Three charges: bounding the mean inverse distance between particles 1 and 2 from both sides by a moment bootstrap

Particles 1, 2 and 3 move with masses 1, 1 and 1 and charges −1, −2 and 4, and their centre of mass is at rest. The distances of 1 and 2 from 3 are a and b, and from each other u. Throughout, ∇² stands for Σ∇ᵢ²/mᵢ and ∇f·∇g for Σ∇ᵢf·∇ᵢg/mᵢ, summed over the moving particles. E is the ground-state energy. In units with ħ = 1, in which the Coulomb energy of unit charges at unit distance is 1,
  H = −∇²/2 + V, with V = −4/a − 8/b + 2/u.
Take it as known from a trial state that E ≤ −17.45. The trial state's other means are not bounds, however. The task is to bound the mean inverse distance between particles 1 and 2 in the exact state, without a basis set.

The configurations are |a − b| ≤ u ≤ a + b. The cosines of the triangle's angles at 1, 2 and 3 are c₁ = (a² + u² − b²)/(2au), c₂ = (b² + u² − a²)/(2bu) and c = (a² + b² − u²)/(2ab). The lowest state is unique and has no nodes, so it is a function of a, b and u. With Δ = ∇²,
  |∇a|² = 2, |∇b|² = 2, |∇u|² = 2, ∇a·∇b = c, ∇a·∇u = c₁, ∇b·∇u = c₂, Δa = 4/a, Δb = 4/b, Δu = 4/u.
The quantity to bound is the mean of O = 1/u. In the trial state, which comes from a large variational calculation, this mean is about 1.29 (computed).

Let ψ be the lowest state, ⟨X⟩ the mean of X with weight |ψ|², and g = ∇ ln ψ. For any function f, ⟨f(H − E)⟩ = 0, which after integrating by parts reads
  ⟨f|g|²/2 + f(V − E) − Δf/4⟩ = 0.
For any vector field Y, integrating by parts gives
  ⟨Y·g + div Y/2⟩ = 0,
where div(h∇v) = ∇h·∇v + hΔv. Here Y and ∇f must stay bounded near the charges, have no jumps, and grow at most like a power, so that no boundary term is left. The bootstrap keeps a few of these identities, forgets that they come from a wave function, and allows any probability distribution of the configuration and of g that satisfies them. The bound is the most extreme mean of any allowed distribution. An identity that this distribution already satisfies can't improve it alone. One that it violates may not either, if other distributions tie with it. To prove a bound, add the identities with multipliers, so that f and Y become sums, and κ multiplies the virial theorem, ⟨|g|²/2 − V′/2⟩ = 0, where V′ is the derivative of V with respect to a dilation, which multiplies each term by its degree in length. Completing the square in g gives
  ⟨f(V − E) − κV′/2 − Δf/4 + div Y/2 − |Y|²/(2(f + κ))⟩ ≤ 0, provided that f ≥ 0 and f + κ ≥ 0.
As f ≥ 0, this stays true with E raised to −17.45. Call the function in these brackets U. Then if O + U ≥ C everywhere, ⟨O⟩ ≥ C, and if O − U ≤ C everywhere, ⟨O⟩ ≤ C. “Proved” means that this was verified rigorously for all configurations by Bernstein subdivision. Proved bounds are rounded outwards. Limits are for ε → 0⁺, and a vanishing probability can still add to a mean that is large there. The distributions are rounded, so they meet even the kept identities only to within about 3% of their terms.

Each round scans a list of 27 simple identities (26 for the upper bound) for single additions, taking each f with its matching Y. It also looks for groups, by adding all the identities up to some degree and, if they gain, dropping the least useful in turn. It sets aside additions that gain too little, are numerically doubtful, or would bring more than 8 new identities or 18 in all. Of the rest it keeps the one with the largest estimate of ln(old gap/new gap)/(n + 1), even if another has a better bound. Here n is the number of identities added, and the gap is to the trial state's mean of O. Any other additions shown are picked afterwards, and only if their bounds are worse and don't nearly tie. The tests on the distributions also come afterwards, and play no part in the choice.

First the lower bound. Start with (1), (2) and (3):
  (1) f = 1: ⟨|g|²⟩/2 − 4⟨1/a⟩ − 8⟨1/b⟩ + 2⟨1/u⟩ − E = 0.
  (2) Y = ∇a: ⟨∇a·g⟩ + 2⟨1/a⟩ = 0.
  (3) Y = ∇b: ⟨∇b·g⟩ + 2⟨1/b⟩ = 0.
These alone give nothing beyond the range of O itself (computed).

Round 1. Some of the candidate identities:
  (4) f = u: ⟨u|g|²⟩/2 − ⟨1/u⟩ + 2 − 4⟨u/a⟩ − 8⟨u/b⟩ − E⟨u⟩ = 0.
  (5) Y = u∇b: ⟨u∇b·g⟩ + 2⟨u/b⟩ + ⟨c₂⟩/2 = 0.
  (6) Y = b∇a: ⟨b∇a·g⟩ + 2⟨b/a⟩ + ⟨c⟩/2 = 0.
  (7) Y = b∇b: ⟨b∇b·g⟩ + 3 = 0.
  (8) f = a: ⟨a|g|²⟩/2 − ⟨1/a⟩ − 4 − 8⟨a/b⟩ + 2⟨a/u⟩ − E⟨a⟩ = 0.
  (9) Y = a∇b: ⟨a∇b·g⟩ + 2⟨a/b⟩ + ⟨c⟩/2 = 0.
  (10) f = b: ⟨b|g|²⟩/2 − ⟨1/b⟩ − 8 − 4⟨b/a⟩ + 2⟨b/u⟩ − E⟨b⟩ = 0.
  (11) The virial theorem, from ⟨[H, G]⟩ = 0 for the generator G of dilations: ⟨|g|²⟩/2 − 2⟨1/a⟩ − 4⟨1/b⟩ + ⟨1/u⟩ = 0.
  (12) f = ab: ⟨ab|g|²⟩/2 − ⟨a/b⟩ − ⟨b/a⟩ − 8⟨a⟩ + 2⟨ab/u⟩ − 4⟨b⟩ − ⟨c⟩/2 − E⟨ab⟩ = 0.
  (13) Y = ab∇a: ⟨ab∇a·g⟩ + 3⟨b⟩ + ⟨ac⟩/2 = 0.
  (14) Y = ab∇b: ⟨ab∇b·g⟩ + 3⟨a⟩ + ⟨bc⟩/2 = 0.
  (15) Y = ∇u: ⟨∇u·g⟩ + 2⟨1/u⟩ = 0.
Adding identities to those kept so far would give (computed):
  (4), (5), (6), (7), (8) and (9): ⟨O⟩ ≥ 0.60
  (6), (7) and (10): no gain (meaning under about 1% of what is left to gain)
  (11): no gain
  (12), (13) and (14): no gain
  (15): no gain
Keep (4), (5), (6), (7), (8) and (9). Leaving one of them out would give, for example (computed):
  (4), (5), (6), (8) and (9) alone: ⟨O⟩ ≥ 0.18
  (4), (5), (6), (7) and (8) alone: ⟨O⟩ ≥ 0.16
With f = 0.003 + 0.212a + 0.025u and Y = (0.14 + 0.09b)∇a + (0.02 + 0.9a − 0.07b + 0.05u)∇b, ⟨O⟩ ≥ 0.58 is proved.
One more round was tried, but did not end in a better proved bound.

Now the upper bound. Start with (1), (2) and (3).
With f = 0.5 and Y = ∇a + 2∇b, ⟨O⟩ ≤ 5.3 is proved.
The allowed distribution with the largest ⟨O⟩ is about this one (computed), which no wave function has:
  probability 1 at a = 0.5, b = 1, u = 0.5 (in line on the same side of 3), with g = −2∇a − 4∇b
  probability 4ε at a = 0.5 + ε, b = ε, u = 0.5 (particle 2 at 3, in line on the same side of 3), with g = −2∇a − 4∇b
  probability 3.3ε at a = 0.5 + ε, b = 0.5, u = ε (particles 1 and 2 together), with g = −2∇a − 4∇b
  probability 2ε at a = ε, b = 0.5 + ε, u = 0.5 (particle 1 at 3, in line on the same side of 3), with g = −2∇a − 4∇b

Round 1. Some of the candidate identities, tested on this distribution with E = −17.45:
  (11) as above.
    Here the left side is 28.0 − 8.0 − 20.0 + 5.3 ≈ 5.3.
  (4) as above.
    Here the left side is 14.0 − 5.3 + 2.0 − 8.0 − 20.0 + 8.7 ≈ −8.6.
  (16) Y = u∇a: ⟨u∇a·g⟩ + 2⟨u/a⟩ + ⟨c₁⟩/2 = 0.
    Here the left side is −4.00 + 4.00 − 0.50 ≈ −0.50.
  (5) as above.
    Here the left side is −5.00 + 5.00 + 0.50 ≈ 0.50.
  (15) as above.
    Here the left side is −2.0 + 10.6 ≈ 8.6.
Adding identities to those kept so far would give (computed):
  (11): ⟨O⟩ ≤ 4.7
  (4), (5) and (16): no gain
  (15): ⟨O⟩ ≤ 3.1
Keep (15). With f = 0.16 and Y = 0.32∇a + 0.64∇b + 0.34∇u, ⟨O⟩ ≤ 3.1 is proved.
The allowed distribution with the largest ⟨O⟩ is about this one (computed), which no wave function has:
  probability 0.85 at a = 0.305, b = 0.6, u = 0.305 (10° apart as seen from 3), with g = −2∇a − 4∇b − 2.13∇u
  probability 0.15 at a = 5, b = 10, u = 5 (in line on the same side of 3), with g = −2∇a − 4∇b − 2.13∇u
  probability 4.6ε at a = 0.5 + ε, b = ε, u = 0.5 (particle 2 at 3, in line on the same side of 3), with g = −2∇a − 4∇b − 2.13∇u
  probability 0.29ε at a = 0.5 + ε, b = 0.5, u = ε (particles 1 and 2 together), with g = −2∇a − 4∇b − 2.13∇u
  probability 0.2ε at a = ε, b = 0.5 + ε, u = 0.5 (particle 1 at 3, in line on the same side of 3), with g = −2∇a − 4∇b − 2.13∇u

Round 2. Some of the candidate identities, tested on this distribution with E = −17.45:
  (11) as above.
    Here the left side is 36.8 − 6.0 − 24.1 + 3.1 ≈ 9.8.
  (4) as above.
    Here the left side is 37.1 − 3.1 + 2.0 − 4.4 − 22.5 + 17.6 ≈ 26.7.
  (16) as above.
    Here the left side is −5.94 + 2.20 − 0.47 ≈ −4.21.
  (5) as above.
    Here the left side is −12.2 + 5.6 + 0.5 ≈ −6.1.
Adding identities to those kept so far would give (computed):
  (11): ⟨O⟩ ≤ 2.50
  (4), (5) and (16): no gain
Keep (11). With f = 0.07, Y = 0.28∇a + 0.56∇b + 0.36∇u and κ = 0.14, ⟨O⟩ ≤ 2.51 is proved.
The allowed distribution with the largest ⟨O⟩ is about this one (computed), which no wave function has:
  probability 1 at a = 0.9/ε, b = 1.8/ε, u = 1.1/ε (both far away, 29° apart as seen from 3), with g = −1.33∇a − 2.67∇b − 1.71∇u
  probability 4ε at a = 0.5 + ε, b = ε, u = 0.5 (particle 2 at 3, in line on the same side of 3), with g = −1.33∇a − 2.67∇b − 1.71∇u
  probability 2.5ε at a = 0.5 + ε, b = 0.5, u = ε (particles 1 and 2 together), with g = −1.33∇a − 2.67∇b − 1.71∇u
  probability 2ε at a = ε, b = 0.5 + ε, u = 0.5 (particle 1 at 3, in line on the same side of 3), with g = −1.33∇a − 2.67∇b − 1.71∇u

Round 3. Some of the candidate identities, tested on this distribution with E = −17.45:
  (10) as above.
    Here the left side tends to +∞.
  (6) as above.
    Here the left side tends to −∞.
  (7) as above.
    Here the left side tends to −∞.
  (4) as above.
    Here the left side tends to +∞.
  (16) as above.
    Here the left side tends to −∞.
  (5) as above.
    Here the left side tends to −∞.
  (17) f = u²: ⟨u²|g|²⟩/2 − 3 − 4⟨u²/a⟩ − 8⟨u²/b⟩ + 2⟨u⟩ − E⟨u²⟩ = 0.
    Here the left side tends to +∞.
  (18) Y = u²∇a: ⟨u²∇a·g⟩ + 2⟨u²/a⟩ + ⟨uc₁⟩ = 0.
    Here the left side tends to −∞.
  (19) Y = u²∇b: ⟨u²∇b·g⟩ + 2⟨u²/b⟩ + ⟨uc₂⟩ = 0.
    Here the left side tends to −∞.
  (20) f = au: ⟨au|g|²⟩/2 − ⟨a/u⟩ − ⟨u/a⟩ + 2⟨a⟩ − 8⟨au/b⟩ − 4⟨u⟩ − ⟨c₁⟩/2 − E⟨au⟩ = 0.
    Here the left side tends to +∞.
  (21) Y = au∇a: ⟨au∇a·g⟩ + 3⟨u⟩ + ⟨ac₁⟩/2 = 0.
    Here the left side tends to −∞.
  (22) Y = au∇b: ⟨au∇b·g⟩ + 2⟨au/b⟩ + ⟨ac₂⟩/2 + ⟨uc⟩/2 = 0.
    Here the left side tends to −∞.
Adding identities to those kept so far would give (computed):
  (6), (7) and (10): ⟨O⟩ ≤ 2.12
  (4), (5) and (16): no gain
  (17), (18) and (19): no gain
  (20), (21) and (22): no gain
Keep (6), (7) and (10). Leaving one of them out would give, for example (computed):
  (6) and (10) alone: ⟨O⟩ ≤ 2.22
With f = 0.093 + 0.19b, Y = (0.36 + 0.4b)∇a + (0.8 + 0.5b)∇b + 0.36∇u and κ = 0.16, ⟨O⟩ ≤ 2.14 is proved.
One more round was tried, but did not end in a better proved bound.

Together, 0.58 ≤ ⟨O⟩ ≤ 2.14.